Ground state of 10 particles with the Yukawa repulsion exp(−2r)/r on a sphere under gravity

10 identical classical particles lie on the sphere ρ² + z² = 1, each with the energy U = 10(1 + z) (ρ is the distance from the z axis). Each of the 45 pairs adds v = exp(−2r)/r, with r the straight-line distance. Enclose the lowest energy E₀ over all configurations.

Bounds, including the cost of any other n, are rounded outwards (lower ones down, upper ones up). Gaps come from the printed bounds.

The tangent in r² at r = 1.49 gives v ≥ 0.10192 − 0.030557r² (rounded outwards). All points lie in a ball of squared radius 1, so Σ_pairs r² ≤ 100, while U ≥ 0, and E₀ ≥ 1.5.

The best of 600 numerical descents (point group Cs), with its particles grouped by place on the meridian, and with distances and energies from the unrounded positions:
particles | ρ | z | azimuths φ (°) | nearest r | ΣU | Σv within
7 | 0.61 to 0.68 | −0.79 to −0.73 | 0 53 102 156 206 259 309 | 0.48 to 0.56 | 16.733 | 5.370
3 | 0.269 | −0.963 | 9 129 249 | 0.465 | 1.103 | 2.542
Pairs between rows add 8.954. The total, verified and rounded up, gives E₀ ≤ 34.702.

Let K(x, x′) = Σ_m K_m(s, s′) cos m(φ − φ′), s being the place on the meridian. If each K_m is a positive semidefinite form in a few functions of s, then Σ_ij K, with i = j included, is a sum of squares. Subtracting it and sharing the one-body terms among the pairs gives E₀ ≥ 45 min [v − 2K(x, x′) + W(x) + W(x′)] with W = [U − K(x, x)]/9. With functions adapted to the trial configuration above, a semidefinite program picks K at sampled positions, and the minimum is then bounded rigorously on small cells that cover all positions. Its dual, the relaxed optimum, is a pair distribution that no configuration need have. The table gives its (uncertified) particle count and mean z in zones cut midway between the rows above. Gaps are relative to 10a|v′(a)| = 15.6, with a = 0.480 the median nearest distance.
functions for m = 0, 1, … | relaxed optimum | lower bound | gap | seconds
4 2 | 9.98 at −0.85, 0.02 at −0.93 | 26.88 | 50% | 4.6
5 2 2 | 6.46 at −0.79, 3.54 at −0.94 | 31.15 | 23% | 5.8
7 4 3 2 1 | 5.88 at −0.75, 4.12 at −0.94 | 33.786 | 5.9% | 6.5
9 7 5 4 3 2 1 | 6.79 at −0.76, 3.21 at −0.96 | 34.559 | 0.92% | 10
11 9 8 7 6 5 4 3 2 1 | 7.02 at −0.76, 2.98 at −0.96 | 34.641 | 0.39% | 10

A harmonic costs nothing on a thin ring where its own sum vanishes. On the trial's largest row, the unrounded angles give Σ_ij cos m(φ − φ′) = 0.0001, 7×10⁻⁵, 0.06, 0.11, 0.0006, 0.003, 48.3, 0.01, 0.001 for m = 1 to 9. Of the best kernel's gap of 0.061 (with shares from unrounded values), 3% is the trial's Σ_ij K. Passing from sampled positions to whole cells loses 70%, and the rest is pairs above the minimum.

The number n of particles with z > cos(27π/32) ≈ −0.882 is 7 in the trial and 7.02 in the best kernel's relaxed optimum. Once n is fixed, pairs with two, one or no particles there can have separate minima. For n = 7 a new kernel gives 21 × 0.768141 + 21 × 0.770488 + 3 × 0.77797 ≥ 34.645. One more kernel is made for n = 0 to 6 together and one for n = 8 to 10 together (28 s in all), and each n takes the best bound from any kernel, the earlier ones included:
n | E, at least
0 to 4 | 34.926
5 | 34.813
6 | 34.706
7 | 34.645
8 | 34.765
9 | 34.937
10 | 35.038
Every ground state thus has n = 7, and any other n costs at least 0.004 more. In all, 34.645 ≤ E₀ ≤ 34.702, a gap of 0.37% against the tangent's 213%.